The total spin of the ground state of a Heisenberg magnet on a graph of seven sites and 13 bonds

Site i has spin sᵢ and spin vector Sᵢ (ħ = 1). How large can the total spin of a ground state be, and how much does a larger spin cost?
  H = S₁·S₂ + S₁·S₃ + S₁·S₄ + S₂·S₃ + S₂·S₄ + S₂·S₅ + S₃·S₄ + S₃·S₅ + S₃·S₆ + S₄·S₅ + S₄·S₆ + S₅·S₆ + S₆·S₇, with all spins 1/2

Bounds are rounded outwards (lower ones down, upper ones up). Percentages come from the rounded numbers as printed.

First take 4a − 3b + 4c + 2d, where a = (1,2)(3,5)(4,6), b = (1,3)(2,5)(6,7), c = (1,4)(2,3)(5,6), d = (1,7)(2,3)(4,5) are products of singlets (↑↓ − ↓↑)/√2, with the free spin up. Between two of them, Sᵢ·Sⱼ is −3/4 or 3/4 times the overlap if their bonds link i to j in an odd or even number of steps, and otherwise 0. So
  ⟨a|H|a⟩ = (3/4)(−1 − 1 − 1) = −9/4
  ⟨a|b⟩ = −1/4, ⟨a|H|b⟩ = (−3/16)(−1 − 1 + 1 − 1 − 1 − 1 − 1) = 15/16
  ⟨a|c⟩ = −1/4, ⟨a|H|c⟩ = (−3/16)(−1 + 1 − 1 − 1 + 1 + 1 − 1 − 1 + 1 + 1 − 1 − 1) = 3/8
  ⟨a|d⟩ = −1/8, ⟨a|H|d⟩ = (−3/32)(−1 + 1 + 1 − 1 − 1 + 1 + 1 − 1 − 1 − 1 − 1 + 1 + 1) = 3/32
  ⟨b|H|b⟩ = (3/4)(−1 − 1 − 1) = −9/4
  ⟨b|c⟩ = −1/8, ⟨b|H|c⟩ = (−3/32)(1 − 1 − 1 − 1 − 1 − 1 + 1 + 1 − 1 + 1 − 1 − 1 − 1) = 15/32
  ⟨b|d⟩ = 1/8, ⟨b|H|d⟩ = (3/32)(1 − 1 + 1 − 1 + 1 − 1 − 1 + 1 − 1 − 1 + 1 − 1 − 1) = −9/32
  ⟨c|H|c⟩ = (3/4)(−1 − 1 − 1) = −9/4
  ⟨c|d⟩ = −1/4, ⟨c|H|d⟩ = (−3/16)(−1 − 1 − 1 + 1 − 1 + 1) = 3/8
  ⟨d|H|d⟩ = (3/4)(−1 − 1) = −3/2
and ⟨H⟩ = [16·(−9/4) − 24·(15/16) + 32·(3/8) + 16·(3/32) + 9·(−9/4) − 24·(15/32) − 12·(−9/32) + 16·(−9/4) + 16·(3/8) + 4·(−3/2)]/[16 − 24·(−1/4) + 32·(−1/4) + 16·(−1/8) + 9 − 24·(−1/8) − 12·(1/8) + 16 + 16·(−1/4) + 4] = −873/308 ≤ −2.8344.

Over all pairs of a group with total spin S, Σ Sᵢ·Sⱼ = [S(S+1) − Σ sᵢ(sᵢ+1)]/2. Two groups of sites whose spins add up to p and q have, at total spin S, a scalar product of at least [S(S+1) − p(p+1) − q(q+1)]/2. When a block's field μ equals one of its allowed values of S, S(S+1)/2 − μS is least there. A multiplet of spin 3/2 or more has a member with Σᵢ Sᵢᶻ ≥ 3/2. On it, write H as the sum of the left sides in
  −S₃·S₄ ≥ −1/4
  −S₁ᶻ ≥ −1/2
  −S₇ᶻ ≥ −1/2
  S₂·S₅ − (S₂ + S₅)ᶻ ≥ (2 − 2·(3/4))/2 − 1 = −3/4
  S₆·S₇ − (S₆ + S₇)ᶻ ≥ −3/4
  S₁·S₂ + S₁·S₃ + S₁·S₄ + S₂·S₃ + S₂·S₄ + S₃·S₄ − (S₁ + S₂ + S₃ + S₄)ᶻ ≥ (2 − 4·(3/4))/2 − 1 = −3/2
  S₃·S₄ + S₃·S₅ + S₃·S₆ + S₄·S₅ + S₄·S₆ + S₅·S₆ − (S₃ + S₄ + S₅ + S₆)ᶻ ≥ −3/2
  2Σᵢ Sᵢᶻ ≥ 3
The shared terms add up: −1 + 1 + 1 = 1 for S₃·S₄; −1 − 1 + 2 = 0 for S₁ᶻ, S₇ᶻ, S₂ᶻ, S₅ᶻ, S₆ᶻ, S₃ᶻ, S₄ᶻ. So its energy is at least −11/4 = −2.75.

Every ground state therefore has spin 1/2, and reaching spin 3/2 costs at least −11/4 + 873/308 = 13/154 ≥ 0.0844. Numerically (uncertified) the two energies are −2.915 and −1.896, so that is 8.3% of the true cost.